When does the tail 1/r⁷ + 4/r¹⁴ outside a hard core first bind in the s wave? Pointwise and averaged bounds

Take H = −∇² − g v(r) (ħ = 1, mass ½) in the continuum in three dimensions, with v(r) = 1/r⁷ + 4/r¹⁴ outside a hard core at r = 1, where the wavefunction vanishes. Bound states with ℓ = 0 appear at g = g₁, g₂, …. Write the radial function at zero energy as f/r, and bound g₁ by iterating from f₀ = 1. Compare the start 1 − 1/r⁴, and the case of ℓ = 1.

Bounds are rounded outwards (lower ones down, upper ones up), and Temple's parameter ρ is rounded down. Errors and gaps come from the printed numbers.

Let h = Gf be the bounded solution of −h″ = v f with h(1) = 0. G has a positive kernel and eigenvalues 1/gⱼ, so g₁ lies between the extremes of f/Gf for any positive f (Collatz–Wielandt). Put fₙ₊₁ = Gfₙ.

v f₀ = 1/r⁷ + 4/r¹⁴
f₁ = 23/390 − 1/(30r⁵) − 1/(39r¹²)
f₀/f₁ has its minimum 1/(23/390) = 390/23 ≈ 16.957 at r = ∞, and diverges at r = 1. Indeed f₀ − (390/23)f₁ = z⁵(13 + 10z⁷)/23 ≥ 0, with z = 1/r.
v f₁ = 23/(390r⁷) − 1/(30r¹²) + 46/(195r¹⁴) − 31/(195r¹⁹) − 4/(39r²⁶)
f₂ = 52999/21332025 − 23/(11700r⁵) + 1/(3300r¹⁰) − 23/(15210r¹²) + 31/(59670r¹⁷) + 1/(5850r²⁴)
f₁/f₂ has its minimum (23/390)/(52999/21332025) = 2516085/105998 ≈ 23.737 at r = ∞, and has its maximum, from the slopes, (37/78)/(60283/5019300) = 2380950/60283 ≈ 39.496 at r = 1. Then f₃ and f₄ are found in the same way, but not written out.

G is symmetric, so aᵢ₊ⱼ = ∫₁^∞ v fᵢ fⱼ dr depends only on i + j, and each aₖ/aₖ₊₁ is a Rayleigh quotient above g₁.
a₀ = 1/6 + 4/13 = 37/78 ≈ 0.4743590
a₁ = 23/2340 − 1/330 + 46/2535 − 31/3510 − 4/975 = 60283/5019300 ≈ 0.01201024, a₀/a₁ = 2380950/60283 ≈ 39.49621
a₂ ≈ 0.00042469941, a₁/a₂ ≈ 28.27939
a₃ ≈ 0.000015678317, a₂/a₃ ≈ 27.08833
a₄ ≈ 5.8364830×10⁻⁷, a₃/a₄ ≈ 26.86261

Temple's inequality needs a number ρ ≤ g₂. Here Tr G = ∫₁^∞ r v (1 − 1/r) dr = 23/390 ≈ 0.058974, so g₁ ≤ a₁/a₂ ≤ 28.28 gives g₂ ≥ 1/(23/390 − 1/28.28) ≥ 42.3. With ρ = 42.3, g₁ ≥ (ρaₖ₊₁ − aₖ)/(ρaₖ₊₂ − aₖ₊₁) if the numerator is positive, and k = 0 gives about 0.0336742/0.00595454. The row for fₙ gives the extremes of fₙ₋₁/fₙ, and then Temple's lower and Rayleigh's upper bound from the unrounded moments up to a₂ₙ, each pair with its relative gap.

iterate | least ratio | greatest | gap/g₁ | Temple | Rayleigh | gap/g₁
f₁ | 16.9 | none | open | 5.6 | 28.3 | 85%
f₂ | 23.7 | 39.5 | 59% | 26.46 | 26.863 | 1.5%
f₃ | 25.95 | 28.3 | 8.8% | 26.783 | 26.8026 | 0.073%
f₄ | 26.58 | 27.09 | 1.9% | 26.79831 | 26.79935 | 0.0039%

A validated node count gives 26.799165 < g₁ < 26.799166, and g₂ ≈ 114.4. Measured from the middle of that interval, the last step divided the least ratio's error by 3.9 and Rayleigh's by 19. Knowing g₂ ≥ 114 would raise Temple's bound at f₂ to 26.7930, and cut its error from 1.3% to 0.023%.

Starting instead from f₀ = 1 − 1/r⁴:
v f₀ = 1/r⁷ − 1/r¹¹ + 4/r¹⁴ − 4/r¹⁸
f₁ = 1319/39780 − 1/(30r⁵) + 1/(90r⁹) − 1/(39r¹²) + 1/(68r¹⁶)
f₀/f₁ has an interior minimum just above 25.9 at r ≈ 1.1, and has its maximum 1/(1319/39780) = 39780/1319 ≈ 30.159 at r = ∞. Then f₂ is found in the same way, but not written out.
a₀ = 1/6 − 1/5 + 4/13 + 1/14 − 8/17 + 4/21 = 508/7735 ≈ 0.06567550
a₁ ≈ 0.0024467214, a₀/a₁ ≈ 26.84225
a₂ ≈ 0.000091270286, a₁/a₂ ≈ 26.80743
So a₁/a₂ gives g₁ ≤ 26.8075, an error of 0.031% instead of 5.6%, and f₁/f₂ lies between 26.58 and 27.29, a gap of 2.6% instead of 59%.

For ℓ = 1, the radial function is f/r², −h″ + 2h′/r = v f with h(1) = 0, and aᵢ₊ⱼ = ∫₁^∞ v fᵢ fⱼ dr/r². From f₀ = 1:
v f₀ = 1/r⁷ + 4/r¹⁴
f₁ = 17/360 − 1/(40r⁵) − 1/(45r¹²)
f₀/f₁ has its minimum 1/(17/360) = 360/17 ≈ 21.176 at r = ∞, and diverges at r = 1. Indeed f₀ − (360/17)f₁ = z⁵(9 + 8z⁷)/17 ≥ 0, with z = 1/r.
v f₁ = 17/(360r⁷) − 1/(40r¹²) + 17/(90r¹⁴) − 11/(90r¹⁹) − 4/(45r²⁶)
f₂ = 15889/10310976 − 17/(14400r⁵) + 1/(5200r¹⁰) − 17/(16200r¹²) + 11/(30600r¹⁷) + 1/(7290r²⁴)
f₁/f₂ has its minimum (17/360)/(15889/10310976) = 2434536/79445 ≈ 30.644 at r = ∞, and has its maximum, from the slopes, (47/120)/(7247/1010880) = 395928/7247 ≈ 54.633 at r = 1.
a₀ = 1/8 + 4/15 = 47/120 ≈ 0.3916667
a₁ = 17/2880 − 1/520 + 17/1350 − 11/1800 − 4/1215 = 7247/1010880 ≈ 0.007169001, a₀/a₁ = 395928/7247 ≈ 54.63337
a₂ ≈ 0.00018781645, a₁/a₂ = 65223000/1708739 ≈ 38.17025
a₃ ≈ 5.1746365×10⁻⁶, a₂/a₃ ≈ 36.29558
a₄ ≈ 1.4410758×10⁻⁷, a₃/a₄ ≈ 35.90815
Tr G² = 219629/257774400 ≈ 0.00085202 and g₁ ≤ a₁/a₂ ≤ 38.18 allow ρ = 77.6. Temple's quotient at f₂ is about 0.000213735/(6.00811×10⁻⁶), so the moments give 35.57 ≤ g₁ ≤ 35.91, while f₁/f₂ lies between 30.6 and 54.7. These gaps are 0.95% and 67% of the node count's g₁ ≈ 35.78.